Lehmann's bounds on two ¹A₁′ levels of two electrons on three charges 3/4 (equilateral triangle, R = 2 bohr)

Two electrons move in the continuum around fixed point charges: X(1), X(2) and X(3) form an equilateral triangle of side R, where R = 2. In atomic units Ĥ = h₁ + h₂ + 1/r₁₂, with h = −∇²/2 − (3/4)/r_X(1) − (3/4)/r_X(2) − (3/4)/r_X(3). Energies omit the Coulomb energy among the centres, 3·(9/16)/2 ≈ 0.844. The point group is D3h, with X(1) at (1.15, 0, 0), X(2) at (−0.58, 1.00, 0) and X(3) at (−0.58, −1.00, 0). In the sector ¹A₁′ (totally symmetric), the levels are E₀ ≤ E₁ ≤ …, with each multiplet counted once. Enclose the lowest few together.

Energy bounds are rounded outwards (lower ones and ρ down, upper ones up), and certified gaps are rounded up. The height above E₀ and its percentage come from the printed bounds.

The states of h below −0.119 are counted by the eigenvalues above 1 of its Birman–Schwinger kernel. Expanding that in 1518 Sturmians, with a bound on the rest, shows that eigenvalue number 31 is at most 0.942, so there are only 30: 7×a₁′ + 6×e′ + 4×a₂″ + 3×e″ + a₂′. Gaussian orbitals |i⟩ approximate those, and 2×e′ + e″ + 2×a₁′ + a₂″ more allow for correlation. Bounds on their residuals prove h ≥ Σ eᵢ|i⟩⟨i| − 0.119(1 − P), where P projects on all 39. These are the main ones used below, with their radius about the centre of charge and their e:

orbital | √⟨r²⟩ | e
1a₁′ | 1.62 | −1.1477
1e′ | 2.48 | −0.6467
2a₁′ | 4.37 | −0.4124
3a₁′ | 5.2 | −0.2720
4a₁′ | 8.5 | −0.2097
5a₁′ | 8.3 | −0.1610
6a₁′ | 10 | −0.1545

Without repulsion a configuration has its bare energy, the sum of its e. A state with an electron outside P is only known to lie above −1.1477 − 0.119 = −1.2667, a ceiling on every bound from these orbitals. Bazley's projection restores part of the repulsion: by Cauchy–Schwarz, 1/r₁₂ is at least the operator that is (Q r₁₂ Q)⁻¹ on a set Q of configurations and 0 elsewhere, so that replacement lowers every level.

Alone in Q, a configuration is lifted by 1/⟨r₁₂⟩, which is less than its true ⟨1/r₁₂⟩, while the others stay at their bare energies. The lowest few are:

sector | configuration | bare | ⟨r₁₂⟩ | bare + 1/⟨r₁₂⟩ | ⟨1/r₁₂⟩
¹A₁′ | (1a₁′)² | −1.1477 − 1.1477 = −2.2954 | 2.094 | −1.82 | 0.620
¹A₁′ | 1a₁′ 2a₁′ | −1.1477 − 0.4124 = −1.5601 | 4.299 | −1.33 | 0.320
¹A₁′ | 1a₁′ 3a₁′ | −1.1477 − 0.2720 = −1.4197 | 5.063 | −1.22 | 0.240
¹A₁′ | 1a₁′ 4a₁′ | −1.1477 − 0.2097 = −1.3574 | 8.166 | −1.23 | 0.169
¹A₁′ | 1a₁′ 5a₁′ | −1.1477 − 0.1610 = −1.3087 | 7.988 | −1.18 | 0.145
¹A₁′ | 1a₁′ 6a₁′ | −1.1477 − 0.1545 = −1.3022 | 9.674 | −1.20 | 0.136
¹A₁′ | (1e′)² | −0.6467 − 0.6467 = −1.2934 | 3.074 | −0.97 | 0.472

That projection supplies a ρ ≤ Eₙ. Take the lowest n Ritz functions ψ of K correlated Gaussians, with upper bounds λ and residuals r = (Ĥ − λ)ψ. If their matrix of (Ĥ − x)(Ĥ − ρ) has k negative eigenvalues, then at least k levels lie between x and ρ, so Eₙ₋ₖ > x. That is Lehmann's bound. Even with half its kinetic energy, h is certified to stay above −1.51. So with T the electrons' kinetic energy and any s > 0, Ĥ + c ≥ (T + s)/2 for c = 3.02 + s/2. Dividing the product by Ĥ + c gives a weighted bound, in which (ρ + c)μ takes the place of ‖r‖² when x is near λ, for a certified μ ≥ 2⟨r|(T + s)⁻¹|r⟩. For comparison, "one by one" estimates the gap from applying that to single functions from the top down, each taking as its ρ the better of the result for the level above and Bazley's bound on it.

¹A₁′ has 9·10/2 (a₁′⊗a₁′) + 8·9/2 (e′⊗e′) + 5·6/2 (a₂″⊗a₂″) + 4·5/2 (e″⊗e″) + 1·2/2 (a₂′⊗a₂′) = 107 configurations. With Q made from the lowest orbitals:

orbitals | size of Q | E₀ ≥ | E₁ ≥ | E₂ ≥
1 | 1 | −1.8179 | −1.5601 | −1.4197
3 | 2 | −1.8063 | −1.5601 | −1.4197
4 | 3 | −1.8043 | −1.5601 | −1.4197
5 | 5 | −1.7972 | −1.4197 | −1.3574
9 | 8 | −1.7965 | −1.4197 | −1.3574
13 | 16 | −1.7942 | −1.3574 | −1.3087
18 | 30 | −1.7923 | −1.3134 | −1.3022
30 | 66 | −1.7907 | −1.3129 | ceiling
36 | 85 | −1.7839 | −1.3111 | ceiling
39 | 107 | −1.7713 | −1.3075 | ceiling

Take n = 2, ρ = −1.267, s = 0.5 and c = 3.27. In brackets is each Ritz value's gap to its weighted lower bound, with both rounded outwards:

K | λ₀ | λ₁ | seconds
8 | −1.752 (0.042) | −1.3004 (0.3408) | 0.2
16 | −1.7558 (0.0061) | −1.3029 (0.0616) | 0.6
32 | −1.75636 (0.00076) | −1.3034 (0.0112) | 1.8
64 | −1.756421 (0.000072) | −1.30349 (0.00097) | 5.9
128 | −1.7564268 (0.0000078) | −1.303504 (0.000098) | 22
256 | −1.75642745 (0.00000073) | −1.303505 (0.000012) | 95

At K = 256, the certified gaps compare with the estimates from the matrix's diagonal alone:

level | ‖r‖²/(ρ − λ) | unweighted gap | μ(ρ + c)/(ρ − λ) | weighted gap | one by one
E₀ | 0.00287/0.48942745 ≈ 0.0059 | 0.0060 | 1.75×10⁻⁷·2.003/0.48942745 ≈ 7.2×10⁻⁷ | 0.00000073 | 7.6×10⁻⁷
E₁ | 0.00259/0.036505 ≈ 0.071 | 0.071 | 2.13×10⁻⁷·2.003/0.036505 ≈ 1.2×10⁻⁵ | 0.000012 | 1.2×10⁻⁵

level | leading configurations (uncertified) | best enclosure | height above E₀
E₀ | (1a₁′)² 92% | [−1.75642818, −1.75642745] | —
E₁ | 1a₁′ 2a₁′ 65%, 1a₁′ 4a₁′ 31% | [−1.303517, −1.303505] | [0.45291045, 0.45292318] (±0.0014%)